An electron in a tetragonal nanocrystal with 24 facets

In nm, the crystal is cut out by x + y + z ≤ 8, 2x + z ≤ 10 and x + y + 2z ≤ 14, with their images under all sign changes and the exchange of x and y. Bound the lowest eigenvalue λ of the continuum −∇² with hard walls, and the confinement energy 38.1λ/m meV for an effective mass of m = 0.25 electron masses.

Bounds are rounded outwards (lower ones down, upper ones up). Gaps, percentages and energies in meV come from the printed bounds.

facet | copies | corners | area | distance from (0, 0, 0) | copies×area/distance
x + y + z = 8 | 8 | (5, 3, 0), (3, 5, 0), (0, 2, 6), (2, 0, 6) | 12√3 | 8√3/3 | 36
2x + z = 10 | 8 | (5, −3, 0), (5, 3, 0), (2, 0, 6) | 9√5 | 2√5 | 36
x + y + 2z = 14 | 8 | (0, 0, 7), (2, 0, 6), (0, 2, 6) | √6 | 7√6/3 | 24/7

The volume is 256 + 240 + 112/3 = 1600/3, and a ball of that volume has a lower level (Faber–Krahn), so λ ≥ 0.3899. A trial state that is constant on scaled copies of the surface gives λ ≤ π²Σ(area/distance)/(3×volume) ≈ π²×75.429/(3×533.33), at most 0.4653.

The section at height z or −z has the area S = 92 − 20z + z² for 0 ≤ z ≤ 6 and 392 − 112z + 8z² for 6 ≤ z ≤ 7. By Faber–Krahn in the plane it costs at least V = (2.4048255…)²π/S, so the lowest level of −f″ + Vf is a lower bound. With each slab's least V, integrate −f″ + Vf = 0.363f downwards from f(7) = 0:

down to z | largest S | V ≥ | −f′/f
6.8 | 0.3200 | 56.7 | 8.29
6.4 | 2.880 | 6.30 | 2.85
6 | 8.000 | 2.27 | 1.74
5.6 | 11.36 | 1.59 | 1.33
5.2 | 15.04 | 1.20 | 1.09
4.8 | 19.04 | 0.954 | 0.929
4.4 | 23.36 | 0.777 | 0.800
4 | 28.00 | 0.648 | 0.694
3.6 | 32.96 | 0.551 | 0.603
3.2 | 38.24 | 0.475 | 0.522
2.8 | 43.84 | 0.414 | 0.449
2.4 | 49.76 | 0.365 | 0.381
2 | 56.00 | 0.324 | 0.317
1.6 | 62.56 | 0.290 | 0.255
1.2 | 69.44 | 0.261 | 0.194
0.8 | 76.64 | 0.237 | 0.133
0.4 | 84.16 | 0.215 | 0.070
0 | 92.00 | 0.197 | 0.0027

With no node and f still growing at the middle, λ ≥ 0.363. Among states even under x → −x, y → −y and z → −z, Liu's Crouzeix–Raviart bound (9052 faces) puts the first two levels above 0.395 and 1.02. Given the second, Lehmann–Goerisch turns each Ritz upper bound into a lower one, here with polynomials on 52 tetrahedra:

degree | functions | lower | upper | gap/upper | time
2 | 85 | 0.4113 | 0.4196 | 2.0% | 20 ms
3 | 268 | 0.41446 | 0.41504 | 0.14% | 40 ms
4 | 614 | 0.41467 | 0.41481 | 0.034% | 90 ms
6 | 2003 | 0.414731 | 0.414753 | 0.0053% | 0.5 s

With 0.414731 ≤ λ ≤ 0.414753, the energy is 63.2050 to 63.2084 meV, of which Faber–Krahn proves 94% and the slices 88%. The lowest level that is odd under x → −x lies in [0.86966, 0.87009], by the same method, so it is 69.327 to 69.397 meV higher. The lowest level that is odd under z → −z lies in [0.78372, 0.78411], by the same method, so it is 56.230 to 56.294 meV higher.